An electron on a dipole of charges ±1 at a separation of 1 in a magnetic field of 0.5: a lower bound from the local energy, built term by term

An electron moves around two fixed point charges on the z axis: A, of charge 1, at z = −0.5, and B, of charge −1, at z = 0.5. Its distances are a from A, b from B and ρ from the axis. A magnetic field of strength 0.5 is parallel to z. In the symmetric gauge, and with spin left out, it adds 0.5²/8 times the squared distance from the axis. E is the lowest level with angular momentum 0 about the z axis. In atomic units, without the constant Coulomb energy between A and B,
  H = −∇²/2 + V, with V = −1/a + 1/b + ρ²/32.
A large variational calculation gives E ≈ 0.161380 (computed), and the continuum starts at 0.25. The task is to prove a lower bound without a basis set.

Use the prolate spheroidal coordinates λ = a + b and μ = a − b, and let p = λ² − μ², so that λ ≥ 1, −1 ≤ μ ≤ 1 and V = (1 − μ²)(λ² − 1)/128 + 4μ/p. The lowest state is unique and has no nodes, so it is a function of λ and μ. With Δ = ∇²,
  |∇λ|² = 4(λ² − 1)/p, |∇μ|² = 4(1 − μ²)/p, ∇λ·∇μ = 0, Δλ = 8λ/p, Δμ = −8μ/p.

The local energy of φ = exp(−S) is
  W = Hφ/φ = V + ΔS/2 − |∇S|²/2.
For any state ψ of this form, integration by parts gives ⟨ψ|H − W|ψ⟩ = ∫|∇ψ − ψ∇φ/φ|²/2 ≥ 0, so E ≥ inf W (Barta's inequality). Here S must be finite inside the region. It may have cusps, but no kink across a surface, which would add a delta function to W. W is concave in the coefficients of S, so optimizing them is a convex problem with one constraint for each configuration, and only a few constraints are active. Adding a multiple of f to S changes W at the rate Δf/2 − ∇S·∇f. It can raise the best bound by at most its coefficient times the sum of these rates, weighted by the active constraints' Lagrange multipliers. Limits are for ε → 0⁺. Where W diverges, the constraint is that its leading coefficient is not negative, and the rates are those of that coefficient. The rates use the printed coefficients. Multipliers and optimized values are only computed. The multipliers add up to 1, apart from those where W diverges, and negligible ones are left out. “Proved” means that W ≥ the bound, with its denominators cleared, was verified rigorously for all configurations by Bernstein subdivision. Proved bounds are rounded down, and the gaps and their percentages come from the bounds and E as printed.

Start with S = αλ + βμ, for which
  W = −2α²(λ² − 1)/p − 2β²(1 − μ²)/p + (1 − μ²)(λ² − 1)/128 + 4αλ/p + 4(1 − β)μ/p.
With β = 0.75 and α = 0.3, E ≥ −0.2 is proved, which leaves a gap of 0.36 to the computed E.
At the optimum, the active constraints are:
  (1) λ = 3000, μ = 1 (on the axis, 1500 from B): multiplier 0.82
  (2) λ = 1, μ = −0.54 (between A and B, 0.23 from A): W = −2β² + 10000α/1771 + 5400β/1771 − 5400/1771, multiplier 0.18
Constraint (1) lies on μ = 1, where
  W = −2α² + 4(1 − β)/(λ² − 1) + 4αλ/(λ² − 1).

Each new term comes from a scan of simple ones, with constants sized from the variational wave function. Every candidate in turn is added, with all the coefficients roughly optimized, and one is picked by how much of the gap it closes, with a penalty for a long Δf. The other candidates shown are sampled afterwards, favouring those that gain, but leaving out any that beat it or nearly tie. Pairs of the candidates shown are tried too, though some may be skipped. A pair is kept only if it looks clearly better than those tried that include the term picked and have no tiny coefficient. The search also tries dropping a term that it added earlier, or changing any constant in it. These tries are reported only when they are adopted.

Round 1. About 70 candidates are tried for a term γf, including these:
  f = μ⁶, Δf = 24(5μ⁴ − 7μ⁶)/p.
  f = ln(λ), Δf = 4(1/λ² + 1)/p.
  f = ln(10 + λ²μ²), Δf = −8(λ²μ² − 10)/(10 + λ²μ²)².
  f = ln(2 + μ), Δf = (4(μ² − 1)/(2 + μ)² − 8μ/(2 + μ))/p.
  f = (1 − μ²)(λ² − 1)/(5 + λ)², Δf = (16(λ² − μ²)/(5 + λ)² + 48(λ − λ³ − λμ² + λ³μ²)/(5 + λ)³ + 24(1 − 2λ² − μ² + λ⁴ + 2λ²μ² − λ⁴μ²)/(5 + λ)⁴)/p.
With all the coefficients optimized again:
  f | rates at (1), (2) | weighted sum | best γ | bound
  μ⁶ | −0.0000027, 5.1 | 0.92 | 0.0071 | −0.18
  ln(λ) | −0.00040, 5.6 | 1.0 | 0.58 | −0.01
  ln(10 + λ²μ²) | −0.00080, 0.68 | 0.12 | 0.39 | −0.14
  ln(2 + μ) | −0.00000015, −0.90 | −0.16 | −0.18 | −0.16
  (1 − μ²)(λ² − 1)/(5 + λ)² | 0.00000089, 0.22 | 0.040 | 3.0 | −0.08
Keep ln(λ), so that S = αλ + βμ + γ ln(λ).
With γ = 0.6, β = 0.8 and α = 0.08, E ≥ −0.018 is proved, which leaves a gap of 0.18.
At the optimum, the active constraints are:
  (1) λ = 800, μ = −1 (on the axis, 400 from A): multiplier 0.71
  (2) λ = 2.3, μ = −0.54 (0.88 from A): multiplier 0.29
Constraint (1) lies on μ = −1, where
  W = −2γ/λ² + 4(β + γ − 1)/(λ² − 1) + 4αλ/(λ² − 1) − 2(γ/λ + α)².

Round 2. About 70 candidates are tried for a term δf, including these:
  f = 1/(20 + λ − μ), Δf = (8(λ² − μ²)/(20 + λ − μ)³ − 8(λ + μ)/(20 + λ − μ)²)/p.
  f = λ(1 − μ²)(λ² − 1)/(5 + λ), Δf = (−8(3λ − 5λ³ − λμ² + 3λ³μ²)/(5 + λ) − 8(1 − 5λ² − μ² + 4λ⁴ + 5λ²μ² − 4λ⁴μ²)/(5 + λ)² + 8(λ − 2λ³ − λμ² + λ⁵ + 2λ³μ² − λ⁵μ²)/(5 + λ)³)/p.
  f = 1/(5 + λ − μ), Δf = −40/((5 + λ − μ)³(λ − μ)).
  f = (1 − μ²)(λ² − 1)/(20 + λ), Δf = (16(λ² − μ²)/(20 + λ) + 24(λ − λ³ − λμ² + λ³μ²)/(20 + λ)² + 8(1 − 2λ² − μ² + λ⁴ + 2λ²μ² − λ⁴μ²)/(20 + λ)³)/p.
With all the coefficients optimized again:
  f | rates at (1), (2) | weighted sum | best δ | bound
  1/(20 + λ − μ) | 0.00000048, −0.00099 | −0.00029 | −71 | −0.002
  λ(1 − μ²)(λ² − 1)/(5 + λ) | 8.0, 1.8 | 6.2 | 0.028 | 0.124
  1/(5 + λ − μ) | 0.00000050, −0.0030 | −0.00087 | −16 | 0.000
  (1 − μ²)(λ² − 1)/(20 + λ) | 0.0098, 0.068 | 0.027 | 0.96 | 0.002
Keep λ(1 − μ²)(λ² − 1)/(5 + λ), so that S = αλ + βμ + γ ln(λ) + δλ(1 − μ²)(λ² − 1)/(5 + λ).
With δ = 0.028, γ = 0.2, β = 0.73 and α = 0.193, E ≥ 0.123 is proved, which leaves a gap of 0.038.
At the optimum, the active constraints are:
  (1) λ = 5.3, μ = −0.73 (2.3 from A): multiplier 0.8
  (2) λ = 1.6, μ = −0.51 (0.55 from A): multiplier 0.2

Round 3. About 70 candidates are tried for a term ηf, including these:
  f = μ²/(2 + μ²), Δf = (8(1 − 3μ²)/(2 + μ²) + 8(7μ⁴ − 5μ²)/(2 + μ²)² + 32(μ⁴ − μ⁶)/(2 + μ²)³)/p.
  f = μ⁴, Δf = 16(3μ² − 5μ⁴)/p.
  f = μ², Δf = 8(1 − 3μ²)/p.
  f = μ²/λ², Δf = 8(1/λ² − 3μ²/λ⁴ − 2μ²/λ²)/p.
  f = (1 − μ²)(λ² − 1)/(2 + λ)², Δf = (16(λ² − μ²)/(2 + λ)² + 48(λ − λ³ − λμ² + λ³μ²)/(2 + λ)³ + 24(1 − 2λ² − μ² + λ⁴ + 2λ²μ² − λ⁴μ²)/(2 + λ)⁴)/p.
  f = λμ², Δf = 8(λ − 2λμ²)/p.
  f = ln(3 − μ), Δf = (8μ/(3 − μ) − 4(1 − μ²)/(3 − μ)²)/p.
With all the coefficients optimized again:
  f | rates at (1), (2) | weighted sum | best η | bound
  μ²/(2 + μ²) | −0.0048, 0.30 | 0.056 | 0.23 | 0.135
  μ⁴ | 0.19, 2.0 | 0.55 | 0.018 | 0.132
  μ² | 0.042, 1.4 | 0.31 | 0.075 | 0.143
  μ²/λ² | 0.013, 0.62 | 0.13 | 0.033 | 0.128
  (1 − μ²)(λ² − 1)/(2 + λ)² | −0.048, 0.021 | −0.034 | −0.11 | 0.128
  λμ² | −0.037, 2.7 | 0.51 | 0.014 | 0.130
  ln(3 − μ) | −0.0072, −0.033 | −0.012 | −2.0 | 0.147
Keep ln(3 − μ), so that S = αλ + βμ + γ ln(λ) + δλ(1 − μ²)(λ² − 1)/(5 + λ) + η ln(3 − μ).
With η = −2, δ = 0.031, γ = 0.15, β = 0.217 and α = 0.169, E ≥ 0.1462 is proved, which leaves a gap of 0.015.
The search went further, but those steps are left out, as each gained little or was not proved.

In all, S = 0.169λ + 0.217μ + 0.15 ln(λ) + 0.031λ(1 − μ²)(λ² − 1)/(5 + λ) − 2 ln(3 − μ)
gives E ≥ 0.1462. The gap is 4.2% of the first one, and 17% of the binding energy. Optimized, all the terms give 0.1465, and leaving out one that was added earlier would give:
  without ln(λ): 0.058
  without λ(1 − μ²)(λ² − 1)/(5 + λ): −0.004